Ternary alloy on the kagome lattice: how to share the energy among clusters

The infinite kagome lattice consists of the integer points (x, y) with x and y not both even, with metric R² = x² + xy + y². Each site holds an atom X, Y or Z. An X or Y has the energy −μ, and a pair of them has V, labelled by its symmetry class and species. Z has no energy.

class | R² | example | pairs per site
1 | 1 | (1,0) to (0,1) | 2

Bound the ground-state energy per site, E₀, for (V₁_XX, V₁_YY, V₁_XY, μ_X, μ_Y) = (5, 4, 2, 10, 5), (3, 2, 2, 3, 1) and (5, 1, −3, 2, 3).

With θ and P the fractions of sites and of ordered pairs that hold those species, the energy per site is E = 2V₁_XX P₁_XX + 2V₁_YY P₁_YY + 4V₁_XY P₁_XY − μ_X θ_X − μ_Y θ_Y. If a cluster's energy ε averages to E over its symmetry images, then E₀ ≥ min ε. Equal shares divide each coefficient by the number of such terms in the cluster. Optimized shares, from a linear program, move weight between terms that are congruent under the lattice's symmetries. Consistent marginals also allow differences of congruent products that are not in H, which average to zero too. Every bound is checked exactly on all states. The clusters need not be nested, and a site's letter also stands for its value.

sites | cluster | terms in θ_X, θ_Y, P₁_XX, P₁_YY, P₁_XY | states up to symmetry
3 | a (1,0), b (0,1), c (1,1) | 3, 3, 3, 3, 6 | 10
4 | a (1,0), b (0,1), c (2,1), d (1,2) | 4, 4, 2, 2, 4 | 27
5 | a (1,0), b (0,1), c (1,1), d (2,1), e (1,2) | 5, 5, 6, 6, 12 | 81
6 | a (0,−1), b (1,−1), c (−1,0), d (1,0), e (−1,1), f (0,1) | 6, 6, 6, 6, 12 | 92
7 | a (1,0), b (3,0), c (0,1), d (1,1), e (2,1), f (3,1), g (1,2) | 7, 7, 9, 9, 18 | 1134

The 3-site cluster can be checked by hand. The table below lists its states up to symmetry, with their sums of the terms in θ_X, θ_Y, P₁_XX, P₁_YY, P₁_XY, and their energies.
For (5, 4, 2, 10, 5), equal shares for (θ_X, θ_Y, P₁_XX, P₁_YY, P₁_XY) are (−10/3, −5/3, 10/3, 8/3, 4/3), which gives ε₁ ≥ −11/3.
For (3, 2, 2, 3, 1), equal shares are (−1, −1/3, 2, 4/3, 4/3), which gives ε₂ ≥ −1.
For (5, 1, −3, 2, 3), equal shares are (−2/3, −1, 10/3, 2/3, −2), which gives ε₃ ≥ −6.

abc | sums of its terms | 3ε₁ | 3ε₂ | 3ε₃
ZZZ | 0, 0, 0, 0, 0 | 0 | 0 | 0
ZZX | 1, 0, 0, 0, 0 | −10 | −3 | −2
ZZY | 0, 1, 0, 0, 0 | −5 | −1 | −3
ZXX | 2, 0, 1, 0, 0 | −10 | 0 | 6
ZXY | 1, 1, 0, 0, 1 | −11 | 0 | −11
ZYY | 0, 2, 0, 1, 0 | −2 | 2 | −4
XXX | 3, 0, 3, 0, 0 | 0 | 9 | 24
XXY | 2, 1, 1, 0, 2 | −7 | 7 | −9
XYY | 1, 2, 0, 1, 2 | −4 | 7 | −18
YYY | 0, 3, 0, 3, 0 | 9 | 9 | −3

For (5, 4, 2, 10, 5), take species Y at (1,0); species X at (0,1); otherwise species Z, with periods (2,0), (0,2) (3-site cell). Its moments (θ_X, θ_Y, P₁_XX, P₁_YY, P₁_XY) are (1/3, 1/3, 0, 0, 1/6), so E₀ ≤ −11/3. The table gives a lowest state of each cluster under equal shares, and its lower bounds. Gaps, in brackets, are relative to the ordering energy (a uniformly random configuration’s energy minus this one’s), −19/9 + 11/3 = 14/9. Consistent marginals gain nothing over optimized shares on these clusters. An entry “same” repeats the bound to its left.

sites | lowest state | equal | optimized
3 | ZXY | −11/3 | same
4 | ZXZX | −5 (86%) | same
5 | XXZXX | −14/3 (64%) | −11/3
6 | ZXXZZX | −5 (86%) | same
7 | XXXZZXX | −310/63 (81%) | −11/3

So E₀ = −11/3. On 5 sites equal shares pick XXZXX, which, averaged over the cluster's symmetries, gives ⟨cˣ⟩ = 0 but ⟨aˣ⟩ = 1 (aˣ is 1 if a holds X, and otherwise 0), although these are congruent.

For (3, 2, 2, 3, 1), take species X where x ≡ 0 mod 2; otherwise species Z (3-site cell). Its moments are (1/3, 0, 0, 0, 0), so E₀ ≤ −1. Gaps, in brackets, are relative to the ordering energy, 2/3 + 1 = 5/3. Consistent marginals gain nothing over optimized shares on these clusters.

sites | lowest state | equal | optimized
3 | ZZX | −1 | same
4 | ZXZX | −3/2 (30%) | same
5 | ZXZZX | −6/5 (12%) | −1
6 | ZXXZZX | −3/2 (30%) | same
7 | ZZXZZXX | −9/7 (17%) | −1

So E₀ = −1.

For (5, 1, −3, 2, 3), take species X where y ≡ 0 mod 2; otherwise species Y (3-site cell). Its moments are (1/3, 2/3, 0, 1/3, 1/3), so E₀ ≤ −6. Gaps, in brackets, are relative to the ordering energy, −5/3 + 6 = 13/3. Consistent marginals gain nothing over optimized shares on these clusters.

sites | lowest state | equal | optimized
3 | XYY | −6 | same
4 | XYXY | −17/2 (58%) | same
5 | YYXYY | −92/15 (3.1%) | −6
6 | XYYXXY | −17/2 (58%) | same
7 | XYYYXYY | −127/21 (1.1%) | −6

So E₀ = −6. On 5 sites equal shares pick YYXYY, which gives ⟨aʸcˣ⟩ = 1 but ⟨aʸbˣ⟩ = 0.

The linear programs for the two largest clusters took 0.05 s on 6 sites and 0.5 s on 7 sites.